A sum of squares for a Heisenberg magnet on a graph of eight sites and eight bonds

Site i has spin sᵢ and spin vector Sᵢ (ħ = 1). Enclose the lowest eigenvalue E₀ of
  (a) H = S₁·S₂ + S₂·S₃ + S₂·S₄ + S₃·S₅ + S₄·S₆ + S₅·S₇ + S₆·S₇ + S₇·S₈, with all spins 1/2
  (b) H = S₁·S₂ + 3S₂·S₃ + 3S₂·S₄ + 2S₃·S₅ + 2S₄·S₆ + 3S₅·S₇ + 3S₆·S₇ + S₇·S₈, with all spins 1/2

Bounds are rounded outwards (lower ones down, upper ones up). Percentages come from the rounded numbers as printed.

(a) The aim is to write the energy as a constant plus squares A†A, whose means cannot be negative. Write [i j] for 4Sᵢ·Sⱼ. For spins ½, [i j]² = 3 − 2[i j] and [i j][j k] + [j k][i j] = 2[i k]. H is unchanged by the site permutations (3 4)(5 6) and (1 8)(2 7)(3 5)(4 6). Average the ground state over the group that these generate, and write ≃ between operators that then have equal means. Let K = 4H ≃ 2[1 2] + 4[2 3] + 2[3 5], and take
  A₁ = 6 − 3[4 7] + [5 7] + [7 8]
    A₁² = 69 − 54[4 7] + 10[5 7] + 10[7 8] − 6[4 5] − 6[4 8] + 2[5 8] ≃ 69 − 54[2 5] + 10[2 3] + 10[1 2] − 6[3 6] − 6[1 5] + 2[1 3]
  A₂ = 7 + 2[1 2] + 2[2 3] + [2 4] + 2[2 5] − [2 6]
    A₂² = 91 + 20[1 2] + 20[2 3] + 12[2 4] + 20[2 5] − 16[2 6] + 8[1 3] + 4[1 4] + 8[1 5] − 4[1 6] + 4[3 4] + 8[3 5] − 4[3 6] + 4[4 5] − 2[4 6] − 4[5 6] ≃ 91 + 20[1 2] + 32[2 3] + 4[2 5] + 12[1 3] + 4[1 5] + 6[3 5]
  A₃ = 7 − [1 3] + 2[3 5] + [5 7]
    A₃² = 67 − 16[1 3] + 20[3 5] + 12[5 7] − 4[1 5] − 2[1 3][5 7] + 4[3 7] ≃ 67 − 16[1 3] + 20[3 5] + 12[2 3] − 4[1 5] − 2[1 3][5 7] + 4[2 5]
Let W = 2A₁² + 17A₂² + 13A₃², and compare it with the energy term by term:
operator | coefficient in W | in 180K
[1 2] | 2·10 + 17·20 = 360 | 360
[2 3] | 2·10 + 17·32 + 13·12 = 720 | 720
[3 5] | 17·6 + 13·20 = 362 | 360
[2 5] | 2·(−54) + 17·4 + 13·4 = 12 | 0
[3 6] | 2·(−6) = −12 | 0
[1 5] | 2·(−6) + 17·4 + 13·(−4) = 4 | 0
[1 3] | 2·2 + 17·12 + 13·(−16) = 0 | 0
[1 3][5 7] | 13·(−2) = −26 | 0
1 | 2·69 + 17·91 + 13·67 = 2556 | 0
So 180K ≃ W − 2556 − 2[3 5] − 12[2 5] + 12[3 6] − 4[1 5] + 26[1 3][5 7]. As ⟨W⟩ ≥ 0 and each bracket is −3 or 1, 4E₀ ≥ (−2556 − 2 − 12 − 36 − 4 − 78)/180 = −224/15 ≥ −14.9334.

For an upper bound, take 4a + 2b + 2c − d, where a = (1,2)(3,5)(4,6)(7,8), b = (1,8)(2,3)(4,6)(5,7), c = (1,8)(2,4)(3,5)(6,7), d = (1,3)(2,7)(4,6)(5,8) are products of singlets (↑↓ − ↓↑)/√2. Between two of them, Sᵢ·Sⱼ is −3/4 or 3/4 times the overlap if their bonds link i to j in an odd or even number of steps, and otherwise 0. So
  ⟨a|H|a⟩ = (3/4)(−1 − 1 − 1 − 1) = −3
  ⟨a|b⟩ = 1/4, ⟨a|H|b⟩ = (3/16)(−1 − 1 − 1 − 1 − 1 − 1) = −9/8
  ⟨a|c⟩ = 1/4, ⟨a|H|c⟩ = (3/16)(−1 − 1 − 1 − 1 − 1 − 1) = −9/8
  ⟨a|d⟩ = 1/4, ⟨a|H|d⟩ = (3/16)(−1 + 1 − 1 − 1 + 1 − 1) = −3/8
  ⟨b|H|b⟩ = (3/4)(−1 − 1 − 1) = −9/4
  ⟨b|c⟩ = 1/4, ⟨b|H|c⟩ = (3/16)(−1 − 1 − 1 − 1 − 1 − 1) = −9/8
  ⟨b|d⟩ = 1/4, ⟨b|H|d⟩ = (3/16)(1 − 1 − 1 − 1 − 1 + 1) = −3/8
  ⟨c|H|c⟩ = (3/4)(−1 − 1 − 1) = −9/4
  ⟨c|d⟩ = 1/4, ⟨c|H|d⟩ = (3/16)(−1 − 1 − 1 − 1) = −3/4
  ⟨d|H|d⟩ = (3/4)(−1) = −3/4
and ⟨H⟩ = [16·(−3) + 16·(−9/8) + 16·(−9/8) − 8·(−3/8) + 4·(−9/4) + 8·(−9/8) − 4·(−3/8) + 4·(−9/4) − 4·(−3/4) − 3/4]/[16 + 16·(1/4) + 16·(1/4) − 8·(1/4) + 4 + 8·(1/4) − 4·(1/4) + 4 − 4·(1/4) + 1] = −417/124 ≤ −3.3629.

Hence −3.7334 ≤ E₀ ≤ −3.3629, a gap of 11% of the trial energy's depth below the spectrum's mean (at 0). Numerically (uncertified) E₀ ≈ −3.5017, so the lower bound has 63% of the slack.

(b) Average as before. Let K = 4H ≃ 2[1 2] + 12[2 3] + 4[3 5], and take
  A₁ = [1 2] + [2 3] + [2 4] + 3[2 5]
    A₁² = 36 − 2[1 2] + 2[1 3] + 2[1 4] + 6[1 5] − 2[2 3] + 2[3 4] + 6[3 5] − 2[2 4] + 6[4 5] − 18[2 5] ≃ 36 − 2[1 2] + 4[1 3] + 6[1 5] − 4[2 3] + 2[3 4] + 6[3 5] + 6[3 6] − 18[2 5]
  A₂ = 12 + 3[3 5] − [5 6] + 3[5 7] − [5 8]
    A₂² = 204 + 54[3 5] − 26[5 6] + 54[5 7] − 26[5 8] − 6[3 6] + 18[3 7] − 6[3 8] − 6[6 7] + 2[6 8] − 6[7 8] ≃ 204 + 54[3 5] − 26[3 4] + 48[2 3] − 24[1 3] − 6[3 6] + 18[2 5] − 6[1 5] − 6[1 2]
  A₃ = 8 + [1 2] + 2[2 3] + 2[2 4]
    A₃² = 91 + 14[1 2] + 24[2 3] + 24[2 4] + 4[1 3] + 4[1 4] + 8[3 4] ≃ 91 + 14[1 2] + 48[2 3] + 8[1 3] + 8[3 4]
Let W = A₁² + A₂² + 3A₃²:
operator | in W | in 16K
[1 2] | −2 − 6 + 3·14 = 34 | 32
[2 3] | −4 + 48 + 3·48 = 188 | 192
[3 5] | 6 + 54 = 60 | 64
[1 3] | 4 − 24 + 3·8 = 4 | 0
[1 5] | 6 − 6 = 0 | 0
[3 4] | 2 − 26 + 3·8 = 0 | 0
[3 6] | 6 − 6 = 0 | 0
[2 5] | −18 + 18 = 0 | 0
1 | 36 + 204 + 3·91 = 513 | 0
So 16K ≃ W − 513 − 2[1 2] + 4[2 3] + 4[3 5] − 4[1 3]. Thus 4E₀ ≥ (−513 − 2 − 12 − 12 − 4)/16 = −543/16 = −33.9375.

For an upper bound, take 3a + 3b + c + d, where a = (1,8)(2,3)(4,6)(5,7), b = (1,8)(2,4)(3,5)(6,7), c = (1,2)(3,6)(4,5)(7,8), d = (1,5)(2,3)(4,8)(6,7). So
  ⟨a|H|a⟩ = (3/4)(−3 − 2 − 3) = −6
  ⟨a|b⟩ = 1/4, ⟨a|H|b⟩ = (3/16)(−3 − 3 − 2 − 2 − 3 − 3) = −3
  ⟨a|c⟩ = 1/8, ⟨a|H|c⟩ = (3/32)(−1 − 3 − 3 − 2 − 2 − 3 − 3 − 1) = −27/16
  ⟨a|d⟩ = 1/4, ⟨a|H|d⟩ = (3/16)(−3 − 2 − 3 − 3 − 1) = −9/4
  ⟨b|H|b⟩ = (3/4)(−3 − 2 − 3) = −6
  ⟨b|c⟩ = 1/8, ⟨b|H|c⟩ = (3/32)(−1 − 3 − 3 − 2 − 2 − 3 − 3 − 1) = −27/16
  ⟨b|d⟩ = 1/4, ⟨b|H|d⟩ = (3/16)(−1 − 3 − 3 − 2 − 3) = −9/4
  ⟨c|H|c⟩ = (3/4)(−1 − 1) = −3/2
  ⟨c|d⟩ = 1/8, ⟨c|H|d⟩ = (3/32)(−1 − 3 − 3 − 2 − 2 − 3 − 3 − 1) = −27/16
  ⟨d|H|d⟩ = (3/4)(−3 − 3) = −9/2
and ⟨H⟩ = [9·(−6) + 18·(−3) + 6·(−27/16) + 6·(−9/4) + 9·(−6) + 6·(−27/16) + 6·(−9/4) − 3/2 + 2·(−27/16) − 9/2]/[9 + 18·(1/4) + 6·(1/8) + 6·(1/4) + 9 + 6·(1/8) + 6·(1/4) + 1 + 2·(1/8) + 1] = −583/78 ≤ −7.4743.

Hence −8.4844 ≤ E₀ ≤ −7.4743, a gap of 14% of the trial energy's depth below the spectrum's mean (at 0). Numerically E₀ ≈ −7.7342, so the lower bound has 74% of the slack.